Choosing N-representability conditions beyond P, Q and G: two C–C π bonds and one C–H σ bond of phenylacetylene with its C1–C2 bond stretched to 2.15 Å

Phenylacetylene (C₈H₆, SMILES C#Cc1ccccc1, with its heavy atoms numbered from the left), with its C1–C2 bond stretched from 1.20 to 2.15 Å. It lies in the yz plane. Bond lengths in Å: C1–H9 1.05. We keep 6 electrons in 6 atom-centred combinations of RHF/6-31G orbitals, and freeze the other 48. They are 1 = sp(C1→H9), 2 = s(H9), 3 = py(C1), 4 = py(C2), 5 = px(C1), 6 = px(C2).

H = Σ h_pq E_pq + ½ Σ (pq|rs)(E_pq E_rs − δ_qr E_ps), where E_pq = a_p†a_q + b_p†b_q, and a and b annihilate up and down electrons. Our bounds are for this finite model, defined by these rounded integrals, with h_pq = h_qp, (pq|rs) = (qp|rs) = (rs|pq) and all others zero. All energies are in millihartree.
h11 = −2664, h22 = −1926, h33 = −2261, h44 = −1609, h55 = −2162, h66 = −1536, h12 = −447, h34 = 1, h56 = −18
(11|11) = 791, (11|22) = 495, (11|33) = 585, (11|44) = 211, (11|55) = 554, (11|66) = 204, (22|22) = 788, (22|33) = 372, (22|44) = 167, (22|55) = 354, (22|66) = 162, (33|33) = 554, (33|44) = 237, (33|55) = 474, (33|66) = 226, (44|44) = 583, (44|55) = 235, (44|66) = 503, (55|55) = 501, (55|66) = 231, (66|66) = 537
(12|12) = 9, (13|13) = 97, (14|14) = 1, (15|15) = 91, (16|16) = 1, (23|23) = 6, (24|24) = 1, (25|25) = 6, (26|26) = 1, (34|34) = 3, (35|35) = 26, (46|46) = 28, (56|56) = 4
(11|12) = 2, (11|34) = −20, (11|56) = −17, (22|12) = 1, (22|34) = −7, (22|56) = −6, (33|34) = −13, (33|56) = −10, (44|12) = −1, (44|34) = −16, (44|56) = −16, (55|34) = −11, (55|56) = −12, (66|12) = −1, (66|34) = −14, (66|56) = −18
(12|34) = 1, (12|56) = 1, (13|14) = −7, (13|23) = 10, (13|24) = 2, (15|16) = −6, (15|25) = 9, (15|26) = 2, (23|24) = 1, (25|26) = 1, (34|56) = 2, (35|36) = −1, (35|45) = −1, (35|46) = 2, (36|46) = −1, (45|46) = −1

How cheaply can we bound the energy E of the lowest singlet to within 2? The variational 2-RDM (two-electron reduced density matrix) lower bound, or bootstrap, is a semidefinite program. Its unknowns are the one- and two-body moments (expectation values), and it minimizes ⟨H⟩ under conditions that the true state meets. The moments that it finds, the minimizer, need not be those of any state. They can be taken real, and averaged over spin rotations and the changes of orbitals' signs that leave H unchanged. We start with the sum rules ⟨N⟩ = 6, ⟨E_pq N⟩ = 6⟨E_pq⟩ and ⟨S²⟩ = 0, and with ⟨O†O⟩ ≥ 0 for every O that removes two electrons (the P condition), adds two (Q) or moves one (G). At each step we try further conditions, going on to larger ones, up to a limit, if none gains much. We shortlist them by their results, and from that list keep the cheapest that meets the target, or else the cheapest that gains at least half as much as the best.

For orbital 1, say, α1 = a1†a1, β1 = b1†b1, α1′ = 1 − α1, n1 = E11, q1 = n1 − 1, S1 is its spin, and s1 projects on single occupation. A configuration lists the number of electrons in each orbital. The upper bound comes from a truncated configuration-interaction (CI) trial state, here CI with a fixed number of electrons in each group of orbitals (2 in {1,2}, 2 in {3,4}, 2 in {5,6}), at −8226.63. Its main configurations, with their weights rounded down, are 111111 35.5%, 201111 23.7%, 111120 7.6%, 021111 6.8%, 112011 4.5%, 201120 4.4%. We build several such states with the help of full CI, which is affordable here, and pick one with a small error. Full CI also guides the search, by showing how much is left to gain. Numbers are computed in floating point unless they are called proved. Proved bounds are rounded outwards. Unproved energies and gains can be off by 1 in their last digit, as we round them so that they add up. Working uses the printed numbers, an expectation value given without working uses the unrounded moments, and a 0 may be a small number rounded.

Step 1. P, Q and G give −8242.75, which leaves a gap of 16.12. We show a few of the moments, rounded, in units of 10⁻⁴. We mostly pick ones that differ a lot from the trial state's, or that a test below depends on.
moment | meaning | trial state | minimizer
S1·S2 | spin correlation of sp(C1→H9) and s(H9) | −3977 | −4108
S1·S5 | spin correlation of sp(C1→H9) and px(C1) | 300 | 367
S3·S5 | spin correlation of py(C1) and px(C1) | 1206 | 942
S3·S6 | spin correlation of py(C1) and px(C2) | −1638 | −1240
S4·S5 | spin correlation of py(C2) and px(C1) | −1639 | −1242
E43 | an electron from py(C1) to py(C2) | 6513 | 6552
E51² | a pair from sp(C1→H9) to px(C1) | 0 | −123
Against the trial state, the minimizer changes the terms of H that move no electrons by −14.2. Among the others, it saves most on moving a pair from sp(C1→H9) to px(C1) (−1.1), then an electron from py(C1) to py(C2) (−1.0), then a pair from sp(C1→H9) to py(C1) (−1.0).

Erdahl's T1 condition is ⟨O†O + OO†⟩ ≥ 0 for any sum O of products of three annihilators. The three-body terms cancel. T2 is like T1, but for products of a creator followed by two annihilators. The negative eigenvalues of the whole T1 matrix, over spin orbitals, add up to −2570 in those units, with most weight on products of the orbitals 336 (8%), 445 (8%), 446 (6%) and 455 (5%). Those of T2 add up to −14407, led by 3†45 (4%), 4†36 (4%), 3†46 (3%) and 5†36 (3%).

To find the numbered tests, we scan thousands of simple inequalities at the minimizer, and pick a few that it breaks, favouring short ones with a large estimated gain.

(1) This tests the amplitude for moving two electrons from s(H9) and px(C1) to sp(C1→H9) and px(C2) with the T2 operators u = a5†a1a2, v = b5†b1a2 and w = b6†a2b2, writing (u,v) for ⟨u†v + vu†⟩.
(u,u) = ⟨α1α2α5′ + α1′α2′α5⟩ = ⟨α5 + α1α2 − α1α5 − α2α5⟩ = 5611 + 9 − 3578 − 2036 = 6
(v,v) = ⟨β1α2β5′ + β1′α2′β5⟩ = ⟨β5 + β1α2 − β1β5 − α2β5⟩ = 5611 + 2747 − 3578 − 2271 = 2509
(w,w) = ⟨α2β2β6′ + α2′β2′β6⟩ = ⟨β6 + α2β2 − α2β6 − β2β6⟩ = 4372 + 1022 − 1500 − 1740 = 2154
(u,v) = ⟨a1†b5†b1a5⟩ = −245
(u,w) = ⟨−a1†b6†b2a5⟩ = −87
(v,w) = ⟨b1†b6†b5b2⟩ = 1805
For O = 12u + 2v − w, (O,O) = 144(6) + 4(2509) + 2154 + 48(−245) − 24(−87) − 4(1805) = −3838, which is impossible. The trial state gives 971. Mixing in 3838/4809 ≈ 80% of the trial state would repair it, so alone it can close at most that much of the gap.

(2) This tests the amplitude for moving two electrons from s(H9) and px(C1) to sp(C1→H9) and px(C2) with the T1 operators u = a1a2b5, v = b1a2a5 and w = a1b1a6.
(u,u) = ⟨α1α2β5 + α1′α2′β5′⟩ = ⟨1 − α1 − α2 − β5 + α1α2 + α1β5 + α2β5⟩ = 10000 − 6220 − 3780 − 5611 + 9 + 3334 + 2271 = 3
(v,v) = ⟨β1α2α5 + β1′α2′α5′⟩ = ⟨1 − β1 − α2 − α5 + β1α2 + β1α5 + α2α5⟩ = 10000 − 6220 − 3780 − 5611 + 2747 + 3334 + 2036 = 2506
(w,w) = ⟨α1β1α6 + α1′β1′α6′⟩ = ⟨1 − α1 − β1 − α6 + α1β1 + α1α6 + β1α6⟩ = 10000 − 6220 − 6220 − 4372 + 3468 + 2631 + 2876 = 2163
(u,v) = ⟨−a1†b5†b1a5⟩ = 245
(u,w) = ⟨−a6†b1†b5a2⟩ = −87
(v,w) = ⟨−a1†a6†a5a2⟩ = −1805
For O = 13u − 2v − w, (O,O) = 169(3) + 4(2506) + 2163 − 52(245) − 26(−87) + 4(−1805) = −5004, which is impossible. The trial state gives 1022. So alone it can close at most 5004/6026 ≈ 83% of the gap.

Braces limit O to some orbitals. Three sets in braces give the orbitals for each of O's three factors. Doublet or quartet limits O to that spin. We can ask that a few orbitals have a positive reduced density matrix, with only the electron numbers and spins that the other orbitals can complete. Its higher moments are new unknowns, shared with any other condition on those orbitals.
A condition's cost is its number of Lagrange multipliers: one for an equation or inequality, and r(r + 1)/2 for each spin block with r rows, which makes 2034 for P, Q and G. Its least eigenvalue is that of its matrix at the current minimizer, in the moments' units, with a row for each distinct product of operators. Its gain is the rise in the bound when we add it and solve again. A density matrix has a row for each allowed state. Higher moments are chosen to make the least eigenvalue as large as possible, even where kept conditions share them.
To search for good orbitals for a type of condition, we estimate the gains of many choices, solve with up to three of the most promising, and list the best. Other candidates may just take the orbitals of a numbered test. In all we solve with 22 conditions, and list 10.
condition | cost | least eigenvalue | gain
(1) alone | 1 | – | 0.39
(2) alone | 1 | – | 0.39
T1 on {1,2} | 3 | −1.8 | 0.05
quartet T1 on {3,4,5,6} | 10 | −8.2 | 0.02
density matrix of {1,2} | 15 | −0.71 | 0.06
T2 on {5,6}†{2}{1,2} | 24 | −39 | 0.63
T2 on {5,6}†{3,4}{3,4} | 39 | −210 | 1.32
T1 on {4,5}{5,6}{3,5,6} | 101 | −146 | 1.23
quartet T1 | 210 | −17 | 0.25
T1 on {3,4,5,6} | 220 | −240 | 2.66
We keep T1 on {3,4,5,6}, and the gap falls to 13.46.

Step 2. The unit is now 10⁻³.
moment | meaning | trial state | minimizer
s3 | py(C1) singly occupied | 834 | 797
S1·S2 | spin correlation of sp(C1→H9) and s(H9) | −398 | −413
S1·S5 | spin correlation of sp(C1→H9) and px(C1) | 30 | 36
S3·S6 | spin correlation of py(C1) and px(C2) | −164 | −140
E51² | a pair from sp(C1→H9) to px(C1) | 0 | −16

The negative eigenvalues of T1 add up to −87, led by 123 (16%), 126 (11%), 124 (8%) and 125 (8%). Those of T2 add up to −455, led by 4†12 (4%), 5†12 (3%), 6†56 (3%) and 1†12 (3%).

(3) This tests the amplitude for moving two electrons from s(H9) and px(C1) to sp(C1→H9) and px(C2) with the T2 operators u = a5†a1a2, v = b5†a1b2 and w = b6†a2b2.
(u,u) = ⟨α1α2α5′ + α1′α2′α5⟩ = ⟨α5 + α1α2 − α1α5 − α2α5⟩ = 559 + 1 − 357 − 203 = 0
(v,v) = ⟨α1β2β5′ + α1′β2′β5⟩ = ⟨β5 + α1β2 − α1β5 − β2β5⟩ = 559 + 276 − 333 − 203 = 299
(w,w) = ⟨α2β2β6′ + α2′β2′β6⟩ = ⟨β6 + α2β2 − α2β6 − β2β6⟩ = 439 + 102 − 151 − 175 = 215
(u,v) = ⟨a2†b5†b2a5⟩ = 24
(u,w) = ⟨−a1†b6†b2a5⟩ = −9
(v,w) = ⟨−a1†b6†b5a2⟩ = −190
For O = 16u − 2v − w, (O,O) = 256(0) + 4(299) + 215 − 64(24) − 32(−9) + 4(−190) = −597, which is impossible. The trial state gives 179.

(4) This tests the amplitude for moving two electrons from s(H9) and py(C1) to sp(C1→H9) and py(C2) with the T1 operators u = a1a2b3, v = b1a2a3 and w = a1b1a4.
(u,u) = ⟨α1α2β3 + α1′α2′β3′⟩ = ⟨1 − α1 − α2 − β3 + α1α2 + α1β3 + α2β3⟩ = 0
(v,v) = ⟨β1α2α3 + β1′α2′α3′⟩ = ⟨1 − β1 − α2 − α3 + β1α2 + β1α3 + α2α3⟩ = 247
(w,w) = ⟨α1β1α4 + α1′β1′α4′⟩ = ⟨1 − α1 − β1 − α4 + α1β1 + α1α4 + β1α4⟩ = 217
(u,v) = ⟨−a1†b3†b1a3⟩ = 28
(u,w) = ⟨−a4†b1†b3a2⟩ = −9
(v,w) = ⟨−a1†a4†a3a2⟩ = −161
For O = 12u − 2v − w, (O,O) = 144(0) + 4(247) + 217 − 48(28) − 24(−9) + 4(−161) = −567, which is impossible. The trial state gives 84.

We solve with 16 conditions, and list 8.
condition | cost | least eigenvalue | gain
(4) with any coefficients | 6 | −3.6 | 0.68
(3) with any coefficients | 6 | −2.1 | 0.48
density matrix of {1,2} | 15 | −0.05 | 0.03
T1 on {1}{1,2}{3,4} | 24 | −4.7 | 0.91
T2 on {5,6}†{2}{1,2} | 24 | −3.9 | 0.93
quartet T1 on {1,2,3,5,6} | 55 | −1.9 | 0.29
T1 on {1,2,3,5} | 220 | −4.1 | 2.19
T1 on {2}{1,2,4}{2,3,4,5,6} | 238 | −4.6 | 2.68
The last addition has raised the gain of T2 on {5,6}†{2}{1,2} from 0.63 to 0.93. We keep T1 on {1,2,3,5}, and the gap falls to 11.27.

Step 3. The unit is now 10⁻⁴.
moment | meaning | trial state | minimizer
q4q5 | excess electrons in py(C2) times excess electrons in px(C1) | 544 | 940
S3·S6 | spin correlation of py(C1) and px(C2) | −1638 | −1311
S4·S5 | spin correlation of py(C2) and px(C1) | −1639 | −1318
E43 | an electron from py(C1) to py(C2) | 6513 | 6672
E61E52 | electrons from sp(C1→H9) to px(C2) and from s(H9) to px(C1) | 0 | 338

The negative eigenvalues of T1 add up to −919, led by 123 (8%), 126 (8%), 125 (6%) and 124 (6%).

(5) This tests the amplitude for moving two electrons from sp(C1→H9) and s(H9) to px(C1) and px(C2) with the T2 operators u = b4†a1a2, v = b4†a5a6, w = b4†a3a4 and x = b5†a3a5.
(u,u) = ⟨α1α2β4′ + α1′α2′β4⟩ = ⟨β4 + α1α2 − α1β4 − α2β4⟩ = 9
(v,v) = ⟨β4′α5α6 + β4α5′α6′⟩ = ⟨β4 − β4α5 − β4α6 + α5α6⟩ = 29
(w,w) = ⟨α3α4β4′ + α3′α4′β4⟩ = ⟨β4 + α3α4 − α3β4 − α4β4⟩ = 248
(x,x) = ⟨α3α5β5′ + α3′α5′β5⟩ = ⟨β5 + α3α5 − α3β5 − α5β5⟩ = 4358
(u,v) = ⟨a5†a6†a2a1⟩ = −22
(u,w) = ⟨a3†a4†a2a1⟩ = −25
(u,x) = 0
(v,w) = ⟨a5†a6†a4a3⟩ = −67
(v,x) = ⟨a6†b5†b4a3⟩ = 259
(w,x) = ⟨−a4†b5†b4a5⟩ = −878
For O = 20u + 17v + 9w + x, (O,O) = 400(9) + 289(29) + 81(248) + 4358 + 680(−22) + 360(−25) + 40(0) + 306(−67) + 34(259) + 18(−878) = −15033, which is impossible. The trial state gives 16112. So alone it can close at most 15033/31145 ≈ 48% of the gap.

(6) This tests the amplitude for moving two electrons from py(C1) and py(C2) to px(C1) and px(C2) with the T1 operators u = a1a2b6, v = a5a6b6, w = a3a4b6 and x = a1b2a6.
(u,u) = ⟨α1α2β6 + α1′α2′β6′⟩ = ⟨1 − α1 − α2 − β6 + α1α2 + α1β6 + α2β6⟩ = 19
(v,v) = ⟨α5α6β6 + α5′α6′β6′⟩ = ⟨1 − α5 − α6 − β6 + α5α6 + α5β6 + α6β6⟩ = 30
(w,w) = ⟨α3α4β6 + α3′α4′β6′⟩ = ⟨1 − α3 − α4 − β6 + α3α4 + α3β6 + α4β6⟩ = 236
(x,x) = ⟨α1β2α6 + α1′β2′α6′⟩ = ⟨1 − α1 − β2 − α6 + α1β2 + α1α6 + β2α6⟩ = 2475
(u,v) = ⟨a5†a6†a2a1⟩ = −22
(u,w) = ⟨a3†a4†a2a1⟩ = −25
(u,x) = ⟨−a2†b6†b2a6⟩ = 237
(v,w) = ⟨a5†a6†a4a3⟩ = −67
(v,x) = ⟨−a5†b6†b2a1⟩ = −125
(w,x) = 0
For O = 16u + 11v + 4w − x, (O,O) = 256(19) + 121(30) + 16(236) + 2475 + 352(−22) + 128(−25) − 32(237) + 88(−67) − 22(−125) − 8(0) = −6929, which is impossible. The trial state gives 8116.

Occupation probabilities are only the diagonal of a density matrix: each pattern of up and down electrons on the orbitals gets a nonnegative probability. A triangle inequality says that the probabilities of an occupation pattern on three spin orbitals and of its opposite have a nonnegative sum.
We solve with 19 conditions, and list 9.
condition | cost | least eigenvalue | gain
(5) alone | 1 | – | 0.20
(5) with any coefficients | 10 | −20 | 0.21
(6) with any coefficients | 10 | −17 | 0.21
occupation probabilities of {3,4,6} | 36 | 0.70 | 0.00
quartet T1 on {1,2,4,5,6} | 55 | −16 | 0.16
T1 on {3}{1,2,3}{1,2,4} | 72 | −18 | 0.19
density matrix of {4,5,6} | 105 | −6.5 | 2.78
T1 on {1,2,3,4} | 220 | −26 | 0.75
all triangle inequalities | 440 | 0.44 | 0.00
We keep the density matrix of {4,5,6}, and the gap falls to 8.49.

Step 4.
moment | meaning | trial state | minimizer
S3·S6 | spin correlation of py(C1) and px(C2) | −1638 | −1349
S4·S5 | spin correlation of py(C2) and px(C1) | −1639 | −1353
E43 | an electron from py(C1) to py(C2) | 6513 | 6805
E41E32 | electrons from sp(C1→H9) to py(C2) and from s(H9) to py(C1) | 0 | 340
E61E52 | electrons from sp(C1→H9) to px(C2) and from s(H9) to px(C1) | 0 | 402
Against the trial state, the minimizer changes the terms of H that move no electrons by −3.0. Among the others, it saves most on moving an electron from py(C1) to py(C2) (−4.0), then a pair from sp(C1→H9) to px(C1) (−1.8), then a pair from sp(C1→H9) to py(C1) (−1.4).

The negative eigenvalues of T1 add up to −804, led by 123 (9%), 126 (9%), 124 (7%) and 125 (7%).

(7) This tests the amplitude for moving two electrons from py(C1) and py(C2) to px(C1) and px(C2) with the T1 operators u = a1a2b3, v = a3b3a4, w = b3a5a6 and x = a1b2a3.
(u,u) = ⟨α1α2β3 + α1′α2′β3′⟩ = ⟨1 − α1 − α2 − β3 + α1α2 + α1β3 + α2β3⟩ = 28
(v,v) = ⟨α3β3α4 + α3′β3′α4′⟩ = ⟨1 − α3 − β3 − α4 + α3β3 + α3α4 + β3α4⟩ = 17
(w,w) = ⟨β3α5α6 + β3′α5′α6′⟩ = ⟨1 − β3 − α5 − α6 + β3α5 + β3α6 + α5α6⟩ = 223
(x,x) = ⟨α1β2α3 + α1′β2′α3′⟩ = ⟨1 − α1 − β2 − α3 + α1β2 + α1α3 + β2α3⟩ = 2978
(u,v) = ⟨−a3†a4†a2a1⟩ = 24
(u,w) = ⟨a5†a6†a2a1⟩ = −25
(u,x) = ⟨−a2†b3†b2a3⟩ = −286
(v,w) = ⟨−a5†a6†a4a3⟩ = 60
(v,x) = ⟨−a4†b3†b2a1⟩ = −146
(w,x) = 0
For O = 17u − 16v + 6w + x, (O,O) = 289(28) + 256(17) + 36(223) + 2978 − 544(24) + 204(−25) + 34(−286) − 192(60) − 32(−146) + 12(0) = −11278, which is impossible. The trial state gives 13959. So alone it can close at most 11278/25237 ≈ 45% of the gap.

(8) This tests the amplitude for moving two electrons from sp(C1→H9) and s(H9) to px(C1) and px(C2) with the T2 operators u = b3†a1a2, v = b3†a5a6, w = b3†a3a4 and x = b6†a4a6.
(u,u) = ⟨α1α2β3′ + α1′α2′β3⟩ = ⟨β3 + α1α2 − α1β3 − α2β3⟩ = 14
(v,v) = ⟨β3′α5α6 + β3α5′α6′⟩ = ⟨β3 − β3α5 − β3α6 + α5α6⟩ = 20
(w,w) = ⟨α3β3′α4 + α3′β3α4′⟩ = ⟨β3 − α3β3 + α3α4 − β3α4⟩ = 234
(x,x) = ⟨α4α6β6′ + α4′α6′β6⟩ = ⟨β6 + α4α6 − α4β6 − α6β6⟩ = 4380
(u,v) = ⟨a5†a6†a2a1⟩ = −25
(u,w) = ⟨a3†a4†a2a1⟩ = −24
(u,x) = 0
(v,w) = ⟨a5†a6†a4a3⟩ = −60
(v,x) = ⟨−a5†b6†b3a4⟩ = −246
(w,x) = ⟨a3†b6†b3a6⟩ = 900
For O = 20u + 20v + 10w − x, (O,O) = 400(14) + 400(20) + 100(234) + 4380 + 800(−25) + 400(−24) − 40(0) + 400(−60) − 40(−246) − 20(900) = −20380, which is impossible. The trial state gives 20783. So alone it can close at most 20380/41163 ≈ 50% of the gap.

We solve with 17 conditions, and list 10.
condition | cost | least eigenvalue | gain
(8) alone | 1 | – | 0.26
(7) alone | 1 | – | 0.21
(7) with any coefficients | 10 | −19 | 0.24
(8) with any coefficients | 10 | −22 | 0.27
quartet T1 on {1,2,4,5,6} | 55 | −17 | 0.19
density matrix of {3,4,6} | 105 | −6.5 | 3.21
T1 on {1,3}{1,2,4}{2,3,4} | 181 | −24 | 0.70
T1 on {1,2,3,4} | 220 | −24 | 0.73
T1 on {1,2,5,6} | 220 | −26 | 0.76
all triangle inequalities | 440 | 1.6 | 0.00
We keep the density matrix of {3,4,6}, and the gap falls to 5.28.

Step 5.
moment | meaning | trial state | minimizer
S2·S6 | spin correlation of s(H9) and px(C2) | 301 | 363
S3·S6 | spin correlation of py(C1) and px(C2) | −1638 | −1476
S4·S5 | spin correlation of py(C2) and px(C1) | −1639 | −1482
E43 | an electron from py(C1) to py(C2) | 6513 | 6695
E61E52 | electrons from sp(C1→H9) to px(C2) and from s(H9) to px(C1) | 0 | 392

The negative eigenvalues of T1 add up to −705, led by 123 (10%), 124 (8%), 126 (8%) and 125 (8%). Those of T2 add up to −2400, led by 4†12 (5%), 6†12 (4%), 3†12 (4%) and 5†12 (4%).

(9) This tests the amplitude for moving two electrons from s(H9) and px(C1) to sp(C1→H9) and px(C2) with the T2 operators u = a6†a1a2, v = b6†a1b2, w = b5†a1b1 and x = b2†a2b5.
(u,u) = ⟨α1α2α6′ + α1′α2′α6⟩ = ⟨α6 + α1α2 − α1α6 − α2α6⟩ = 27
(v,v) = ⟨α1β2β6′ + α1′β2′β6⟩ = ⟨β6 + α1β2 − α1β6 − β2β6⟩ = 2462
(w,w) = ⟨α1β1β5′ + α1′β1′β5⟩ = ⟨β5 + α1β1 − α1β5 − β1β5⟩ = 2254
(x,x) = ⟨α2β2′β5 + α2′β2β5′⟩ = ⟨β2 − α2β2 + α2β5 − β2β5⟩ = 2984
(u,v) = ⟨a2†b6†b2a6⟩ = −242
(u,w) = ⟨a6†b1†b5a2⟩ = 95
(u,x) = ⟨−a6†b5†b2a1⟩ = −172
(v,w) = ⟨−b1†b6†b5b2⟩ = −1899
(v,x) = 0
(w,x) = 0
For O = 15u + 3v + 2w + x, (O,O) = 225(27) + 9(2462) + 4(2254) + 2984 + 90(−242) + 60(95) + 30(−172) + 12(−1899) + 6(0) + 4(0) = −3795, which is impossible. The trial state gives 4761. So alone it can close at most 3795/8556 ≈ 44% of the gap.

(10) This tests the amplitude for moving two electrons from s(H9) and px(C1) to sp(C1→H9) and px(C2) with the T1 operators u = a1a2b5, v = a5b5a6, w = b1a2a5 and x = a1b1a6.
(u,u) = ⟨α1α2β5 + α1′α2′β5′⟩ = ⟨1 − α1 − α2 − β5 + α1α2 + α1β5 + α2β5⟩ = 26
(v,v) = ⟨α5β5α6 + α5′β5′α6′⟩ = ⟨1 − α5 − β5 − α6 + α5β5 + α5α6 + β5α6⟩ = 14
(w,w) = ⟨β1α2α5 + β1′α2′α5′⟩ = ⟨1 − β1 − α2 − α5 + β1α2 + β1α5 + α2α5⟩ = 2450
(x,x) = ⟨α1β1α6 + α1′β1′α6′⟩ = ⟨1 − α1 − β1 − α6 + α1β1 + α1α6 + β1α6⟩ = 2241
(u,v) = ⟨−a5†a6†a2a1⟩ = 23
(u,w) = ⟨−a1†b5†b1a5⟩ = 242
(u,x) = ⟨−a6†b1†b5a2⟩ = −95
(v,w) = ⟨a6†b5†b1a2⟩ = 149
(v,x) = ⟨a5†b5†b1a1⟩ = −91
(w,x) = ⟨−a1†a6†a5a2⟩ = −1899
For O = 20u − 7v − 3w − 2x, (O,O) = 400(26) + 49(14) + 9(2450) + 4(2241) − 280(23) − 120(242) − 80(−95) + 42(149) + 28(−91) + 12(−1899) = −4858, which is impossible. The trial state gives 2241. So alone it can close at most 4858/7099 ≈ 68% of the gap.

T2′ extends T2 by letting each of its two squares add its own single annihilators, on any of the same orbitals, to O. Three-positivity is ⟨O†O⟩ ≥ 0 for every O with terms of degree one and three, with the three-body moments as new unknowns.
We solve with 34 conditions, and list 12. From a long list like this one we also drop some at random, but never the best of all.
condition | cost | least eigenvalue | gain
(9) alone | 1 | – | 0.16
(10) alone | 1 | – | 0.21
(10) with any coefficients | 10 | −11 | 0.23
(9) with any coefficients | 10 | −17 | 0.20
density matrix of {1,2} | 15 | 0.90 | 0.00
density matrix of {1,2,5} | 105 | −1.9 | 0.46
T1 on {1,2,5,6} | 220 | −26 | 0.86
T2 on {1,2,3,4,5,6}†{2}{1,2,5} | 543 | −24 | 0.66
density matrix of {1,2,3,5} | 860 | −0.80 | 3.09
T1 on {1,2,4,5,6} | 875 | −27 | 1.11
three-positivity on {1,2,5} | 1094 | −12 | 0.32
T2′ on {1,2,3,4,5,6}†{1,2}{1,5} | 1656 | −31 | 0.86
We keep the density matrix of {1,2,3,5}, and the gap falls to 2.19.

Step 6.
moment | meaning | trial state | minimizer
q4q6 | excess electrons in py(C2) times excess electrons in px(C2) | −544 | −641
S3·S6 | spin correlation of py(C1) and px(C2) | −1638 | −1545
S4·S5 | spin correlation of py(C2) and px(C1) | −1639 | −1548
E43 | an electron from py(C1) to py(C2) | 6513 | 6604
E61E52 | electrons from sp(C1→H9) to px(C2) and from s(H9) to px(C1) | 0 | 194

The negative eigenvalues of T1 add up to −459, led by 123 (9%), 124 (8%), 456 (8%) and 356 (8%). Those of T2 add up to −1383, led by 4†12 (6%), 3†12 (5%), 6†12 (4%) and 5†12 (4%).

(11) This tests the amplitude for moving two electrons from sp(C1→H9) and s(H9) to px(C1) and px(C2) with the T1 operators u = a1a2a4 and v = a4a5a6.
(u,u) = ⟨α1α2α4 + α1′α2′α4′⟩ = ⟨1 − α1 − α2 − α4 + α1α2 + α1α4 + α2α4⟩ = 10000 − 6251 − 3745 − 4683 + 20 + 2831 + 1839 = 11
(v,v) = ⟨α4α5α6 + α4′α5′α6′⟩ = ⟨1 − α4 − α5 − α6 + α4α5 + α4α6 + α5α6⟩ = 10000 − 4683 − 5512 − 4481 + 2233 + 2307 + 145 = 9
(u,v) = ⟨a5†a6†a2a1⟩ = −21
For O = u + v, (O,O) = 11 + 9 + 2(−21) = −22, which is impossible. The trial state gives 17.5. So alone it can close at most 22/39.5 ≈ 56% of the gap.

We solve with 20 conditions, and list 12.
condition | cost | least eigenvalue | gain
(11) alone | 1 | – | 0.01
quartet T1 | 210 | −11 | 0.01
density matrix of {1,2,3,4} | 860 | −1.0 | 0.08
T1 on {1,2,4,5,6} | 875 | −19 | 0.01
T1 on {1,3,4,5,6} | 875 | −3.2 | 0.04
three-positivity on {1,2,6} | 1094 | −1.9 | 0.00
T1 on {3,5,6}{1,2,3,5}{1,2,3,4,5} | 1675 | −26 | 0.12
quartet T2 on {1,2,3,5}†{1,3,4,5,6}{2,3,4,5,6} | 1830 | −25 | 0.05
all of T1 | 2695 | −33 | 0.19
T2′ on {3,4,5,6} | 2928 | −6.0 | 0.03
T2 on {1,2,3,4,5,6}†{1,3,5}{1,2,3,4,5} | 9486 | −25 | 0.06
three-positivity on {1,2,3,4,6} | 21330 | −27 | 0.37
The last addition has cut the gain of T1 on {1,2,4,5,6} from 1.11 to 0.01. We keep all of T1, and the gap falls to 2.00.

These six additions cost 4205, and meet the target, to these digits. Leaving out each addition in turn would lose 0.00, 0.00, 3.54, 3.29, 0.96 and 0.19. For comparison, P, Q and G would leave 8.94 with all of T1 at a cost of 2695, or 5.15 with all of T2′ at a cost of 30201.

For the conditions that we kept, the Lagrange multipliers write H as a constant plus terms with nonnegative expectation values (a sum-of-squares certificate, too long to print). Rounding them and the trial state, checking in exact arithmetic and rounding the result outwards proves −8228.64 ≤ E ≤ −8226.62. Strictly, that window is slightly wider than the target.
Evaluating the certificate in the trial state shows where the remaining gap is, rounded so as to add up: 0.04 in P, 0.26 in Q, 0.19 in G, 0.24 in the density matrix of {4,5,6}, 0.23 in the density matrix of {3,4,6}, 0.53 in the density matrix of {1,2,3,5} and 0.51 in all of T1. The other conditions have under 0.01 each. Full CI gives −8227.69, so 1.06 of the gap is the trial state's own error.